Consistent marginals for the spin-1 XX J₁–J₂ chain with rhombic anisotropy

Each site n ∈ ℤ has a spin Sₙ of length 1 (ħ = 1), and

H = Σₙ [SˣₙSˣₙ₊₁ + SʸₙSʸₙ₊₁ + 1.5 (SˣₙSˣₙ₊₂ + SʸₙSʸₙ₊₂) − [(Sˣₙ)² − (Sʸₙ)²]].

Bound the ground-state energy per site, e, by requiring a cluster's density matrix to look translation invariant.

Gaps and percentages come from the printed, rounded numbers, unless stated otherwise.

On S₁…S₅, sharing each term equally among its copies gives

K = (1/4) (Sˣ₁Sˣ₂ + Sʸ₁Sʸ₂ + Sˣ₂Sˣ₃ + Sʸ₂Sʸ₃ + Sˣ₃Sˣ₄ + Sʸ₃Sʸ₄ + Sˣ₄Sˣ₅ + Sʸ₄Sʸ₅) + (1/2) (Sˣ₁Sˣ₃ + Sʸ₁Sʸ₃ + Sˣ₂Sˣ₄ + Sʸ₂Sʸ₄ + Sˣ₃Sˣ₅ + Sʸ₃Sʸ₅) − (1/5) [(Sˣ₁)² − (Sʸ₁)² + (Sˣ₂)² − (Sʸ₂)² + (Sˣ₃)² − (Sʸ₃)² + (Sˣ₄)² − (Sʸ₄)² + (Sˣ₅)² − (Sʸ₅)²],

whose translates add up to H. The sectors of K begin at −2.236 for even parity of the number of steps down from all spins up and −2.215 for odd. So e ≥ −2.236 (bounds are verified and rounded outwards). Averaged over translations, the true state has the same reduced density matrix (marginal) on S₁…S₄ and S₂…S₅, and minimizing ⟨K⟩ under that condition raises the bound to −2.133. To see what matters, each row below requires one more operator to have the same mean on all its copies in the cluster. Each was picked for its gain and simplicity, from up to 13 tried at that step.

operator | copies' means in the previous optimal density matrix | e ≥ | part of the full gain so far | lost if only this row is dropped (from unrounded values)
(Sˣₙ)² | 0.971, 0.924, 0.953, 0.924, 0.971 | −2.215 | 20% | 23%
SʸₙSʸₙ₊₂ | −0.15, −0.25, −0.15 | −2.179 | 55% | 41%
(Sˣₙ)² − (Sʸₙ)² | 0.48, 0.59, 0.44, 0.59, 0.48 | −2.163 | 71% | 20%
SˣₙSˣₙ₊₁ + SʸₙSʸₙ₊₁ | −0.11, −0.01, −0.01, −0.11 | −2.152 | 82% | 11%

The multipliers of these conditions add terms that cancel between translates. Rounded, they give the certificate

K′ = 0.14 (Sˣ₁Sˣ₂ + Sʸ₁Sʸ₂) + 0.36 (Sˣ₂Sˣ₃ + Sʸ₂Sʸ₃) + 0.36 (Sˣ₃Sˣ₄ + Sʸ₃Sʸ₄) + 0.14 (Sˣ₄Sˣ₅ + Sʸ₄Sʸ₅) + 0.5 (Sˣ₁Sˣ₃ + Sʸ₁Sʸ₃) + 0.5 (Sˣ₂Sˣ₄ + Sʸ₂Sʸ₄) + 0.5 (Sˣ₃Sˣ₅ + Sʸ₃Sʸ₅) − 0.18 [(Sˣ₁)² − (Sʸ₁)²] − 0.08 [(Sˣ₂)² − (Sʸ₂)²] − 0.48 [(Sˣ₃)² − (Sʸ₃)²] − 0.08 [(Sˣ₄)² − (Sʸ₄)²] − 0.18 [(Sˣ₅)² − (Sʸ₅)²] + 0.32 (Sˣ₁)² + 0.36 (Sˣ₂)² − 1.36 (Sˣ₃)² + 0.36 (Sˣ₄)² + 0.32 (Sˣ₅)² + 0.24 Sʸ₁Sʸ₃ − 0.48 Sʸ₂Sʸ₄ + 0.24 Sʸ₃Sʸ₅.

The sectors of K′ begin at −2.151 for even parity and −2.15703 for odd. So e ≥ −2.158. The last row's −2.152 uses the multipliers before rounding, and the full −2.133 uses all the conditions, in separate certificates.

Matrix-product states of bond dimension χ give e ≤ −2.084 (χ = 2), −2.113 (χ = 4) and −2.114 (χ = 8 to 32). The best product state found has −2.0417, so the correlation energy is about 0.0723. The table's three lower bounds impose no condition, equal means for the terms of H, and equal marginals. The gap from the third to −2.114 is given relative to the correlation energy.

cluster | states | no condition | terms of H | marginals | gap | time
S₁S₂S₃ | 27 | −2.558 | −2.355 | −2.354 | 332% | 0.3 s
S₁…S₄ | 81 | −2.549 | −2.352 | −2.347 | 322% | 0.05 s
S₁…S₅ | 243 | −2.236 | −2.157 | −2.133 | 26% | 2 s

Hence −2.133 ≤ e ≤ −2.114. The lower bound comes from the marginals on S₁…S₅, by a separate certificate that is not printed. On S₁…S₅, operators outside H close 56% of the gap left at −2.157.

uncertified mean | optimum on 5 spins | trial state
SˣₙSˣₙ₊₁ + SʸₙSʸₙ₊₁ | −0.041 | −0.031
SˣₙSˣₙ₊₂ + SʸₙSʸₙ₊₂ | −1.054 | −1.038
(Sˣₙ)² − (Sʸₙ)² | 0.511 | 0.526
(Sˣₙ)² | 0.971 | 0.980
SʸₙSʸₙ₊₂ | −0.115 | −0.084

The optimum has entropy 2.12 bits on S₁…S₅ but 2.32 on S₁…S₄, a drop that no translation-invariant state can have.

With coefficient g on O = (Sˣₙ)² − (Sʸₙ)², equal marginals within S₁…S₄ and freshly optimized trial states with χ ≤ 16 give:

g | e ≥ | e ≤ | product state | gap | ⟨O⟩ at the optimum | in the trial state
−0.25 | −2.137 | −1.772 | −1.628 | 253% | 0.118 | 0.358
−0.5 | −2.181 | −1.872 | −1.760 | 276% | 0.230 | 0.436
−1 | −2.347 | −2.114 | −2.0417 | 322% | 0.427 | 0.526
−1.5 | −2.600 | −2.394 | −2.344 | 412% | 0.578 | 0.592
−2 | −2.918 | −2.706 | −2.667 | 544% | 0.688 | 0.655